Density-matrix bounds for doublet BeC⁻ as its bond stretches, (7e, 8o)

The bond length is set to r = 1.4, 1.62, 1.9, 2.3, 2.8, 3.2 and 4 Å. At each point H is the Coulomb Hamiltonian of 7 electrons in the 8 natural orbitals of a ²B₁ CASSCF/cc-pVDZ solution, with 2 inner orbitals (2 a₁) kept full. This finite model is defined by its integrals in double precision, and its lower bounds say nothing about the continuum.

Orbitals at 1.62 Å (C2v labels; main atomic weights):
1 (a₁): σ; C 2s 77%, Be 2s 15%
2 (b₂): π; C 2p 70%, Be 2p 29%
3 (a₁): σ; Be 2s 41%, C 2p 37%
4 (b₁): π; C 2p 87%, Be 2p 12%
5 (a₁): mixed σ; C 2p 50%, Be 2s 27%
6 (b₂): π*; Be 2p 66%, C 2p 30%
7 (b₁): π*; Be 2p 80%, C 2p 13%
8 (a₁): σ*; Be 2p 65%, Be 2s 16%

E(r) is H's lowest doublet eigenvalue, in millihartree (mEh) from −52.214 hartree. The correlation energy will mean its depth below Φ, the high-spin determinant of these orbitals with most weight in that state. How do the lower bounds hold up along this path, and what do they prove about its shape?

Energy bounds are rounded outwards (lower ones down, upper ones up). The gaps and percentages that follow come from the printed numbers.

⟨H⟩ is linear in the one- and two-electron density matrices (the moments), so its minimum under conditions that every state obeys is a lower bound, here certified in interval arithmetic. The minimizing moments are called the optimum. With annihilators a, occupations n = a†a and their total N, ⟨B†B⟩ ≥ 0 for any linear combination B of monomials aa (D), a†a† (Q) or a†a (G). For aaa (T1) or a†aa (T2), the three-electron terms cancel in ⟨B†B + BB†⟩ ≥ 0. With S_z = S = 1/2, the sum rules are ⟨X(N↑ − 4)⟩ = ⟨X(N↓ − 3)⟩ = ⟨XS₊⟩ = 0 for X = 1 or a†a.

Full CI gives the trial state Ψ (²B₁), which is numerically exact, so the gaps below are the lower bounds' own slack.
r | natural occupations | weight of Φ | correlation energy | E ≤
1.4 Å | 1.98 1.90 1.53 0.98 0.47 0.10 0.03 0.02 | 0.68 | 159 | −132.47
1.62 Å | 1.97 1.86 1.59 0.98 0.41 0.14 0.03 0.02 | 0.69 | 162 | −161.77
1.9 Å | 1.97 1.79 1.62 0.98 0.37 0.21 0.03 0.02 | 0.67 | 165 | −148.15
2.3 Å | 1.97 1.66 1.64 0.98 0.36 0.34 0.03 0.03 | 0.61 | 166 | −109.17
2.8 Å | 1.96 1.73 1.47 0.99 0.51 0.27 0.04 0.03 | 0.55 | 162 | −71.25
3.2 Å | 1.96 1.81 1.37 1.00 0.62 0.16 0.06 0.04 | 0.52 | 156 | −54.01
4 Å | 1.96 1.85 1.18 1.00 0.82 0.08 0.07 0.04 | 0.43 | 178 | −42.20
At 2.8 Å, 3.2 Å and 4 Å, Φ is a poor reference. It may lie well above the Hartree–Fock determinant, which would make the relative gaps there look smaller.

Lower bounds, with each gap as a share of the correlation energy:
r | DQ | DQG | DQG+T1 | DQG+T1+T2
1.4 Å | −926 (499%) | −164.5 (20%) | −151.63 (12%) | −134.55 (1.3%)
1.62 Å | −1079 (566%) | −196.8 (22%) | −182.8 (13%) | −164.47 (1.7%)
1.9 Å | −1197 (636%) | −187.3 (24%) | −171.9 (14%) | −151.61 (2.1%)
2.3 Å | −1266 (697%) | −151.2 (25%) | −135.7 (16%) | −113.41 (2.6%)
2.8 Å | −1413 (828%) | −118.3 (29%) | −104.3 (20%) | −80.18 (5.5%)
3.2 Å | −1573 (974%) | −100.7 (30%) | −88.5 (22%) | −67.70 (8.8%)
4 Å | −1823 (1000%) | −79.4 (21%) | −69.5 (15%) | −56.35 (7.9%)
mean seconds | 0.6 | 0.8 | 1.5 | 9.5

Next is the DQG optimum, uncertified. An eigenvalue is the least value of a condition's mean square over B with coefficients of norm 1 (– if above −10⁻⁵). At every point another doublet is so close that the optimum may resemble a mixture of states.
r | DQG gap | largest difference from Ψ's occupations | T1 eigenvalue | T2 eigenvalue | gap closed by T1
1.4 Å | 32.03 | 0.32 | −0.031 | −0.036 | 40%
1.62 Å | 35.03 | 0.31 | −0.046 | −0.044 | 40%
1.9 Å | 39.15 | 0.29 | −0.047 | −0.051 | 39%
2.3 Å | 42.03 | 0.25 | −0.052 | −0.062 | 37%
2.8 Å | 47.05 | 0.31 | −0.051 | −0.071 | 30%
3.2 Å | 46.69 | 0.31 | −0.066 | −0.079 | 26%
4 Å | 37.2 | 0.19 | −0.076 | −0.091 | 27%

At 1.62 Å, Ψ has the leading weights |22210000⟩ 0.689, |22012000⟩ 0.130, |22111000⟩ 0.054 (digits are occupations of that point's natural orbitals, in order). The DQG optimum violates T1, for example on orbitals 3 [σ] and 5 [mixed σ]. For B = a₅↓a₅↑a₃↓ (braces are anticommutators), {B†, B} = n₃↓n₅↑n₅↓ + (1−n₃↓)(1−n₅↑)(1−n₅↓) = 1 − n₃↓ − n₅↑ − n₅↓ + n₃↓n₅↑ + n₃↓n₅↓ + n₅↑n₅↓ has the mean 0.008 in Ψ, but −0.021 in that optimum. Alone, this inequality gives E ≥ −196.6, closing 0.6% of the gap.

That optimum also violates T2, for example on orbitals 2 [π], 3 [σ], 4 [π], 5 [mixed σ] and 6 [π*]. Take B₁ = a†₃↑a₆↓a₄↓ and B₂ = a†₅↑a₄↓a₂↓.
rounded mean of | Ψ | DQG
{B₁†, B₁} = (1−n₃↑)n₄↓n₆↓ + n₃↑(1−n₄↓)(1−n₆↓) = n₃↑ − n₃↑n₄↓ − n₃↑n₆↓ + n₄↓n₆↓ | 0.728 | 0.582
{B₂†, B₂} = n₂↓n₄↓(1−n₅↑) + (1−n₂↓)(1−n₄↓)n₅↑ | 0.029 | −0.001
{B₁†, B₂} = −[n₄↓ + (1−n₄↓)]a†₅↑a†₆↓a₃↑a₂↓ = −a†₅↑a†₆↓a₃↑a₂↓ | 0.101 | 0.109
The last column's −0.001 for B₂ is already impossible, and the cross term makes it worse. For B = B₁ − 4B₂, ⟨B†B + BB†⟩ = 0.582 − 16×0.001 − 8×0.109 = −0.306, against 0.384 in Ψ. Alone, this 2×2 block gains next to nothing.

At 2.8 Å, where the DQG gap is largest in mEh, Ψ has the leading weights |22210000⟩ 0.554, |22012000⟩ 0.117, |22111000⟩ 0.105. The DQG optimum violates T1, for example on orbitals 3 [π], 4 [C 2pπ] and 5 [π*]. For B = a₅↑a₄↑a₃↑, {B†, B} = n₃↑n₄↑n₅↑ + (1−n₃↑)(1−n₄↑)(1−n₅↑) = 1 − n₃↑ − n₄↑ − n₅↑ + n₃↑n₄↑ + n₃↑n₅↑ + n₄↑n₅↑ has the mean 0.020 in Ψ, but −0.030 in that optimum. Alone, this inequality gives E ≥ −118.1, closing 0.4% of the gap.

That optimum also violates T2, for example on orbitals 3 [π], 4 [C 2pπ], 5 [π*] and 7 [Be 2pπ]. Take B₁ = a†₃↓a₇↑a₄↓ and B₂ = a†₅↑a₇↑a₄↑.
rounded mean of | Ψ | DQG
{B₁†, B₁} = (1−n₃↓)n₄↓n₇↑ + n₃↓(1−n₄↓)(1−n₇↑) = n₃↓ − n₃↓n₄↓ − n₃↓n₇↑ + n₄↓n₇↑ | 0.651 | 0.505
{B₂†, B₂} = n₄↑(1−n₅↑)n₇↑ + (1−n₄↑)n₅↑(1−n₇↑) | 0.096 | 0.030
{B₁†, B₂} = [n₇↑ + (1−n₇↑)]a†₄↓a†₅↑a₄↑a₃↓ = a†₄↓a†₅↑a₄↑a₃↓ | 0.226 | 0.163
In the last column the cross term's size exceeds the Cauchy–Schwarz limit √(0.505×0.030) = 0.123. For B = B₁ − 3B₂, ⟨B†B + BB†⟩ = 0.505 + 9×0.030 − 6×0.163 = −0.203, against 0.159 in Ψ. Alone, this 2×2 block gains next to nothing.

At 4 Å, Ψ has the leading weights |22210000⟩ 0.429, |22012000⟩ 0.265, |22111000⟩ 0.209. The DQG optimum violates T1, for example on orbitals 4 [C 2pπ] and 8 [σ*]. For B = a₈↑a₄↓a₄↑, {B†, B} = n₄↑n₄↓n₈↑ + (1−n₄↑)(1−n₄↓)(1−n₈↑) = 1 − n₄↑ − n₄↓ − n₈↑ + n₄↑n₄↓ + n₄↑n₈↑ + n₄↓n₈↑ has the rounded mean 0.000 in Ψ, but −0.030 in that optimum. Alone, this inequality gives E ≥ −79.1, closing 0.8% of the gap.

One point's lower bound and another's upper bound enclose E(4 Å) − E(1.62 Å), which the trial energies put at 119.57.
conditions | at least | at most | width over that
DQG | −79.4 − (−161.77) = 82.37 | −42.20 − (−196.8) = 154.6 | 60%
DQG+T1 | −69.5 − (−161.77) = 92.27 | −42.20 − (−182.8) = 140.6 | 40%
DQG+T1+T2 | −56.35 − (−161.77) = 105.42 | −42.20 − (−164.47) = 122.27 | 14%
DQG+T1+T2 proves that 1.62 Å is the lowest of these points in this orbital space, whereas DQG+T1 cannot rule out 1.9 Å.